Casimir bounds for Mn₆Fe₂ as a polyhedron of 10 triangles and 1 quadrilateral

Sites 1, 2, 3, 4, 6, 7 are Mn³⁺ (s = 2); sites 5, 8 are Fe³⁺ (s = 5/2). H = Σ J Sᵢ·Sⱼ over 17 bonds (model values, cm⁻¹):
J = 10 on 1–8, 2–5, 2–8, 3–5, 4–5, 4–8, 5–6, 5–7, 6–8, 7–8
J = 6 on 1–2, 1–4, 2–3, 2–6, 3–4, 4–7, 6–7
Bound E₀, the lowest of its 562,500 energies, by splitting H into solvable pieces.

Bounds are rounded outwards (lower ones down, upper ones up). Gaps, the slack and its shares come from the printed numbers.

If H is a sum of pieces, E₀ is at least the sum of their lowest eigenvalues. S(A) sums the spins on the sites A, so S(A)² = Σ s(s+1) + 2Σ Sᵢ·Sⱼ. Two such spins of sizes a and b, coupled to c (written a ⊗ b → c), have S(A)·S(B) = [c(c+1) − a(a+1) − b(b+1)]/2. Images are under the 4 symmetries generated by (1 3)(5 8) and (2 4)(6 7).

Minimizing each bond, E₀ ≥ −7×6×2×(2 + 1) − 10×10×2×(5/2 + 1) = −952. That would need S₂·S(1,3,5,6,8) = −3×6 − 2×7 = −32, below its minimum −24.

A star is a site with some of its neighbours. A linear program shares the couplings among stars:
  3 S₂·S(1,3,5,6,8) ≥ −3×2×(11 + 1) = −72; likewise S₄·S(1,3,5,7,8)
  7 S₅·S(2,3,4,6,7) ≥ −7×(5/2)×(10 + 1) = −192.5; likewise S₈·S(1,2,4,6,7)
  3 S₆·S(2,5,7,8) ≥ −3×2×(9 + 1) = −60; likewise S₇·S(4,5,6,8)
  3 S₁·S(2,4,8) ≥ −3×2×(13/2 + 1) = −45; likewise S₃·S(2,4,5)
Pairs in several pieces get their full J: 2×3 = 6 on 1–2, 2–6, 6–7; 7 + 3 = 10 on 1–8, 2–5, 5–6 (and pairs equivalent by symmetry). So E₀ ≥ −2×72 − 2×192.5 − 2×60 − 2×45 = −739. No weights do better: ⟨Sᵢ·Sⱼ⟩ = −4 on 1–2, 1–4, 2–3, 3–4; −7 on 1–8, 3–5; −5.25 on 2–5, 2–8, 4–5, 4–8; −5.5 on 2–6, 4–7; −5 on 5–6, 5–7, 6–8, 7–8; −4.5 on 6–7 obeys all such inequalities at this energy. But it makes S(1,2,8)² = 20.75 + 2×(−4 − 7 − 5.25) = −11.75, below its minimum 0.75.

Adding triangles:
  S₂·S(1,3,5,8) ≥ −2×(9 + 1) = −20; likewise S₄·S(1,3,5,8)
  S₅·S(2,4,6,7) ≥ −(5/2)×(8 + 1) = −22.5; likewise S₈·S(2,4,6,7)
  2.5 S(1,2,8)² ≥ 2.5×(1/2)×(3/2) = 1.875; likewise S(1,4,8)², S(2,3,5)² and S(3,4,5)²
  1.5 S(2,5,6)² ≥ 1.5×(1/2)×(3/2) = 1.125; likewise S(2,6,8)², S(4,5,7)² and S(4,7,8)²
  1.5 S(5,6,7)² ≥ 1.5×(1/2)×(3/2) = 1.125; likewise S(6,7,8)²
  3 S₆·S(5,8) ≥ −3×2×(5 + 1) = −36; likewise S₇·S(5,8)
Pairs in several pieces get their full J: 5 + 1 = 6 on 1–2; 2×5 = 10 on 1–8; 5 + 3 + 2×1 = 10 on 2–5; 2×3 = 6 on 2–6, 6–7; 3×3 + 1 = 10 on 5–6 (and pairs equivalent by symmetry). Subtract the squares' s(s+1) terms, 38×6 + 19×8.75 = 394.25. So E₀ ≥ −2×20 − 2×22.5 + 4×1.875 + 4×1.125 + 2×1.125 − 2×36 − 394.25 = −537. Bicliques such as S(2,4)·S(1,3,5,8) gain nothing.

S(A)², S(B)² and S(A)·S(B) commute, so mixed pieces are solvable too, bonded or not:
  10 S₅·S(2,3,4,6,7) + (5/3) S(2,3,4,6,7)² is least at 5/2 ⊗ 7 → 9/2: 10×(−20) + (5/3)×56 = −320/3 [2 images]
  −(10/3) S(6,7)·S(1,2,3,4) + (4/3) S(6,7)² + (4/3) S(1,2,3,4)² is least at 4 ⊗ 5 → 9: −(10/3)×20 + (4/3)×20 + (4/3)×30 = 0
  −(10/3) S(2,6)·S(4,7) + (4/3) S(2,6)² + (4/3) S(4,7)² is least at 4 ⊗ 4 → 8: −(10/3)×16 + (4/3)×20 + (4/3)×20 = 0
  −(8/3) S₁·S₃ ≥ −(8/3)×2×2 = −32/3
  −6 S₂·S₄ ≥ −6×2×2 = −24
Pairs in several pieces get their full J: 10/3 + 8/3 = 6 on 1–2; 8/3 − 8/3 = 0 on 1–3; 10/3 − 10/3 = 0 on 1–6; 2×10/3 + 8/3 − 10/3 − 6 = 0 on 2–4; 2×10/3 + 8/3 − 10/3 = 6 on 2–6, 6–7; 2×10/3 − 2×10/3 = 0 on 2–7 (and pairs equivalent by symmetry). Subtract the squares' s(s+1) terms, 30×6 = 180. So E₀ ≥ −2×320/3 − 32/3 − 24 − 180 = −428.

Any state's mean energy bounds E₀ from above. A collinear state with 5, 8 down frustrates 1–2, 1–4, 2–3, 2–6, 3–4, 4–7, 6–7 and gives −10×50 + 7×24 = −332. In a coupled state Sᵢ acts as gᵢS(A) (projection theorem), with g = 1 at first. Joining A to B adds the energy K times the product S(A)·S(B), where K = Σ J gᵢgⱼ over the bonds between them:
  Align S(1,3) to 4: g = 1/2.
  Align S(2,4) to 4: g = 1/2.
  Align S(5,8) to 5: g = 1/2.
  Align S(6,7) to 4: g = 1/2, inner bonds 6×4 = 24.
  S(1,3) with S(2,4), 4 ⊗ 4 → 5: product (30 − 20 − 20)/2 = −5, K = 4×6×(1/2)×(1/2) = 6, energy −30; g scales by 1/2 and 1/2.
  S(1,2,3,4) with S(6,7), 5 ⊗ 4 → 9: product (90 − 30 − 20)/2 = 20, K = 2×6×(1/4)×(1/2) = 1.5, energy 30; g scales by (30 + 20)/90 = 5/9 and 4/9.
  S(1,2,3,4,6,7) with S(5,8), 9 ⊗ 5 → 4: product (20 − 90 − 30)/2 = −50, K = 6×10×(5/36)×(1/2) + 4×10×(2/9)×(1/2) = 155/18, energy −3875/9.
So E₀ ≤ 24 − 30 + 30 − 3875/9 = −3659/9, with S = 4.

method | certified E₀ | relative gap to −421.13
17 bonds | ≥ −952.00 | 126%
+ 134 stars | ≥ −739.00 | 75%
+ 10 triangles | ≥ −537.00 | 28%
+ 31 bicliques | ≥ −537.00 | 28%
6 pieces as above | ≥ −428.00 | 1.6%
SDP, ⟨O†O⟩ ≥ 0 for O linear in the spins (12 moments, <0.1 s) | ≥ −524.12 | 24%
SDP, O quadratic (142 moments, <0.1 s) | ≥ −424.77 | 0.86%
collinear | ≤ −332.00 | 21%
coupled | ≤ −406.55 | 3.5%
matrix-product state (80 multiplets kept, S = 4, 2 s) | ≤ −421.13 | 0

Uncertified ⟨Sᵢ·Sⱼ⟩, averaged over images, in the matrix-product state (coupled state in brackets): −1.61 (−1.25) on 1–2, −2.19 (−3.47) on 1–8, −4.30 (−3.47) on 2–5, 2.43 (2.50) on 2–6, −5.50 (−5.56) on 5–6, 3.99 (4.00) on 6–7. The last split's slack, −421.13 + 428 = 6.87, divides among its pieces by how far their means in that state (from unrounded correlations) exceed their minima:
piece | mean | minimum | share with images
10 S₅·S(2,3,4,6,7) + (5/3) S(2,3,4,6,7)² | −104.63 | −320/3 | 59%
−(10/3) S(2,6)·S(4,7) + (4/3) S(2,6)² + (4/3) S(4,7)² | 1.93 | 0 | 28%
−(10/3) S(6,7)·S(1,2,3,4) + (4/3) S(6,7)² + (4/3) S(1,2,3,4)² | 0.46 | 0 | 7%
−(8/3) S₁·S₃ | −10.30 | −32/3 | 5%
−6 S₂·S₄ | −23.958 | −24 | 1%